A Robin wall in a quadratic-plus-quartic potential

(a) A particle on x > 0, with ψ′(0) = −(1/4)ψ(0), has H = −d²/dx² + V with V = x⁴/2 + 9x² (ħ²/2m = 1). Enclose its lowest energy E₀.
(b) As in (a), with V = 9x⁴ + 9x².

Bounds are rounded outwards (lower ones down, upper ones up). Gaps and percentages come from the rounded numbers as printed.

(a) The energy is ∫(ψ′² + Vψ²) − (1/4)ψ(0)². Completing the square with any W gives ∫((ψ′ + Wψ)² + Uψ²), with U = V + W′ − W², plus a boundary term. The boundary term is (W(0) − 1/4)ψ(0)², so W(0) = 1/4 gives E₀ ≥ inf U.

For W = 1/4, U = x⁴/2 + 9x² − 1/16, and
  U + 1/16 = x⁴/2 + 9x² ≥ 0
so E₀ ≥ −1/16 > −0.063.

With W = 1/4 + ax, inf U is largest near a = 2.72. For W = 1/4 + 8x/3, U = x⁴/2 + 9x² + 8/3 − (64x²/9 + 4x/3 + 1/16), and
  U − 19/8 = x⁴/2 + 17x²/9 − 4x/3 + 11/48 = (x − 1/3)²(x²/2 + x/3 + 37/18) + 1/1296 ≥ 0
so E₀ ≥ 19/8 = 2.375.

Upper bound. In this form of the energy a trial state needs no condition at 0. Take ψ = (1 + 3x)φ with φ = e^(−3x), so that ψ′/φ = −9x. Averaging over the normalized φ², ⟨xⁿ⁺¹⟩/⟨xⁿ⟩ = (n + 1)/6, so ⟨x⟩ = 1/6, ⟨x²⟩ = 1/18, ⟨x³⟩ = 1/36, ⟨x⁴⟩ = 1/54, ⟨x⁵⟩ = 5/324 and ⟨x⁶⟩ = 5/324. Then
  norm = ⟨9x² + 6x + 1⟩ = 1/2 + 1 + 1 = 5/2
  kinetic = ⟨81x²⟩ = 9/2
  potential = ⟨9x⁶/2 + 3x⁵ + 163x⁴/2 + 54x³ + 9x²⟩ = 5/72 + 5/108 + 163/108 + 3/2 + 1/2 = 29/8
Also ψ(0)²/∫φ² = 6, so E₀ ≤ (9/2 + 29/8 − 3/2)/(5/2) = 53/20 = 2.65.

So 2.375 ≤ E₀ ≤ 2.650, a gap of 11% of the height above the sum of min V and the bare contact level (2.58). Numerically (uncertified) E₀ ≈ 2.5184. On the same scale the lower bounds −0.063 and 2.375 miss it by 100% and 5.6%, and the upper by 5.1%.

(b) The boundary term is (W(0) − 1/4)ψ(0)², so W(0) = 1/4 gives E₀ ≥ inf U.

For W = 1/4, U = 9x⁴ + 9x² − 1/16, and
  U + 1/8 = 9x⁴ + 9x² + 1/16 ≥ 0
so E₀ ≥ −1/8 = −0.125.

With W = 1/4 + ax, inf U is largest near a = 3.05. For W = 1/4 + 3x, U = 9x⁴ + 9x² + 3 − (9x² + 3x/2 + 1/16), and
  U − 38/15 = 9x⁴ − 3x/2 + 97/240 = x(x − 1/3)²(9x + 6) + 3(x − 13/36)² + 7/540 ≥ 0
so E₀ ≥ 38/15 > 2.533.

With W = 1/4 + ax + bx², inf U is largest near a = 2.94 and b = 1.01. For W = 1/4 + 117x/40 + 21x²/20, U = 9x⁴ + 9x² + 21x/10 + 117/40 − (441x⁴/400 + 2457x³/400 + 14529x²/1600 + 117x/80 + 1/16), and
  U − 229/80 = x(x − 1/2)²(3159x/400 + 3363/2600) + (6/13)x(x − 33/40)² ≥ 0
so E₀ ≥ 229/80 > 2.862.

Upper bound. Take ψ = (1 + 7x/2)φ with φ = e^(−7x/2), so that ψ′/φ = −49x/4. Averaging over the normalized φ², ⟨xⁿ⁺¹⟩/⟨xⁿ⟩ = (n + 1)/7, so ⟨x⟩ = 1/7, ⟨x²⟩ = 2/49, ⟨x³⟩ = 6/343, ⟨x⁴⟩ = 24/2401, ⟨x⁵⟩ = 120/16807 and ⟨x⁶⟩ = 720/117649. Then
  norm = ⟨49x²/4 + 7x + 1⟩ = 1/2 + 1 + 1 = 5/2
  kinetic = ⟨2401x²/16⟩ = 49/8
  potential = ⟨441x⁶/4 + 63x⁵ + 477x⁴/4 + 63x³ + 9x²⟩ = 1620/2401 + 1080/2401 + 2862/2401 + 54/49 + 18/49 = 9090/2401
Also ψ(0)²/∫φ² = 7, so E₀ ≤ (49/8 + 9090/2401 − 7/4)/(5/2) = 31351/9604 < 3.265.

Take ψ = (1 + 4x + 15x²)φ with φ = e^(−5x), so that ψ′/φ = −75x² + 10x − 1. Averaging over the normalized φ², ⟨xⁿ⁺¹⟩/⟨xⁿ⟩ = (n + 1)/10, so ⟨x⟩ = 1/10, ⟨x²⟩ = 1/50, ⟨x³⟩ = 3/500, ⟨x⁴⟩ = 3/1250, ⟨x⁵⟩ = 3/2500, ⟨x⁶⟩ = 9/12500, ⟨x⁷⟩ = 63/125000 and ⟨x⁸⟩ = 63/156250. Then
  norm = ⟨225x⁴ + 120x³ + 46x² + 8x + 1⟩ = 27/50 + 18/25 + 23/25 + 4/5 + 1 = 199/50
  kinetic = ⟨5625x⁴ − 1500x³ + 250x² − 20x + 1⟩ = 27/2 − 9 + 5 − 2 + 1 = 17/2
  potential = ⟨2025x⁸ + 1080x⁷ + 2439x⁶ + 1152x⁵ + 423x⁴ + 72x³ + 9x²⟩ = 5103/6250 + 1701/3125 + 21951/12500 + 864/625 + 1269/1250 + 54/125 + 9/50 = 76581/12500
Also ψ(0)²/∫φ² = 10, so E₀ ≤ (17/2 + 76581/12500 − 5/2)/(199/50) < 3.047.

So 2.862 ≤ E₀ ≤ 3.047, a gap of 6.1% of the height above the sum of min V and the bare contact level (3.02). Numerically (uncertified) E₀ ≈ 2.9606. On the same scale the lower bounds −0.125, 2.533 and 2.862 miss it by 102%, 14% and 3.3%, and the upper bounds 3.265 and 3.047 by 10% and 2.9%.